⁵⁷Ni in the f7/2–p3/2 shell model with a Gaussian force, spin 1/2

⁵⁷Ni is modelled as eight protons and nine neutrons outside an inert ⁴⁰Ca core, in the finite basis of the orbits 0f7/2 and 1p3/2 at ε = 0 and 2.1 MeV. They interact only through the force v exp(−r₁₂²/b²), for oscillator orbitals of length b, with v = −36, −24, 0 and 0 MeV in triplet-even, singlet-even, triplet-odd and singlet-odd states. Bound E, the lowest of the 381 levels with spin I = 1/2.

Bounds are rounded outwards (lower ones down, upper ones up). Gaps come from the printed numbers, and each set of other percentages is rounded to sum to 100%, counting any unlisted rest.

Diagonal elements of the interaction V, in MeV:
f7/2–f7/2, J = 0…7: −1.58, −1.42, −0.67, −1.04, −0.33, −1.00, −0.22, −2.33
f7/2–p3/2, J = 2…5: −1.00, −1.18, −0.57, −2.30 (T = 0) and −0.97, −0.18, −0.36, 0 (T = 1)
p3/2–p3/2, J = 0…3: −1.47, −1.39, −0.47, −2.10
Between J = 0 pairs in f7/2, p3/2, V ≈ [−1.58, −0.53; −0.53, −1.47].

Average over all determinants of protons (f7/2)⁸, neutrons (f7/2)⁸ (p3/2)¹. Pair counts times means of the unrounded V, isospin 0 then 1, are 36·(−1.59594) + 84·(−0.38476) for f7/2–f7/2 and 4·(−1.36533) + 12·(−0.29485) for f7/2–p3/2. With Σε = 2.1, this centroid, taken without regard to spin, is −96.67.

H is the sum over 136 pairs of V + (ε₁ + ε₂)/16, whose lowest eigenvalues, with their (J, T), are at least −2.523 (5, 0), −2.329 (7, 0), −2.296 (3, 0) and −1.956 (0, 1). So E ≥ 136·(−2.523) ≥ −343.13. By Sasaki's bound one pair state holds at most (17 − 1)/2 = 8 pairs, so filling the multiplets gives E ≥ 88·(−2.523) + 48·(−2.329) ≥ −333.82.

Minimizing ⟨H⟩ over two-body density matrices that obey necessary conditions gives a lower bound. Coupled to good angular momentum, the matrix has 30 entries, with ⟨I²⟩ = 3/4 and ⟨T²⟩ ≥ 3/4. D, Q and G require ⟨O†O⟩ ≥ 0 for O = aa, a†a† and a†a, and T1 and T2 require ⟨O†O + OO†⟩ ≥ 0 for a†a†a† and a†a†a, in blocks labelled by the rank and isospin of O. Where a row's optimum clearly violates a block not yet imposed, one is named.
conditions | blocks, largest size | E ≥ | gap | violated eigenvalue | time
D | 12, 3 | −254.45 | 6110% | G(1, 0): −19 | 20 ms
DQ | 24, 3 | −115.29 | 818% | G(1, 0): −2.1 | 30 ms
DG | 28, 4 | −102.29 | 324% | Q(4, 0): −0.27 | 50 ms
DQG | 40, 4 | −99.85 | 231% | T2(5/2, 1/2): −0.11 | 60 ms
+T1 | 58, 12 | −99.85 | 231% | T2(5/2, 1/2): −0.11 | 0.1 s
+T2 | 79, 34 | −98.39 | 176% | – | 0.3 s
From above, diagonalization (9,168 states, 9 s) gives −93.77. So −98.39 ≤ E ≤ −93.77 MeV, with the lower bound from the +T2 row, whose own certificate isn't printed. Gaps to that upper bound are shares of 2.63 MeV, the depth of V's lowest eigenvalue.

In the trial state, the DQG certificate's squares make up its gap of 6.08 MeV (G 74%, Q 26%). Of its 16 G blocks, these matter most. Listed, from unrounded values, are the lowest eigenvalue at the DQ optimum, the MeV lost if the block is dropped, its squares' value in the trial state, and the main transitions in its leading square.
block | eigenvalue | loss | value | transitions
(2, 0) | −0.47 | 0.65 | 0.62 | 75% p3/2→f7/2, 18% f7/2→p3/2, 5% f7/2→f7/2
(3, 0) | −2.05 | 0.56 | 0.73 | 38% p3/2→p3/2, 36% f7/2→f7/2, 24% p3/2→f7/2
(1, 1) | −0.53 | 0.53 | 0.91 | 68% f7/2→f7/2, 32% p3/2→p3/2
(2, 1) | −0.26 | 0.48 | 0.98 | 64% p3/2→f7/2, 21% f7/2→f7/2, 13% p3/2→p3/2
(3, 1) | −0.35 | 0.42 | 0.91 | 44% p3/2→f7/2, 28% f7/2→f7/2, 24% p3/2→p3/2
(5, 0) | −0.69 | 0.13 | 0.25 | 60% f7/2→f7/2, 36% p3/2→f7/2
(1, 0) | −2.07 | 0.073 | 0.08 | 71% f7/2→f7/2, 29% p3/2→p3/2
(4, 0) | −0.68 | 0.0053 | 0.03 | 87% p3/2→f7/2, 13% f7/2→p3/2

The orbits' occupations (uncertified), and the number of pairs in the fullest J = 0 isotriplet:
optimum | f7/2 | p3/2 | pairs
DQ | 13.00 | 4.00 | 14.01
DQG | 14.01 | 2.99 | 3.72
+T1 | 14.01 | 2.99 | 3.72
+T2 | 15.05 | 1.95 | 3.08
diagonalization | 14.64 | 2.36 | 2.58

With ⟨H⟩ ≤ −93.77 added, the last rung proves that the lowest state has, on average, 10.66 to 15.87 nucleons in f7/2 and 1.13 to 6.34 in p3/2. So f7/2 holds at least 0.13 fewer than the 16 of simple filling.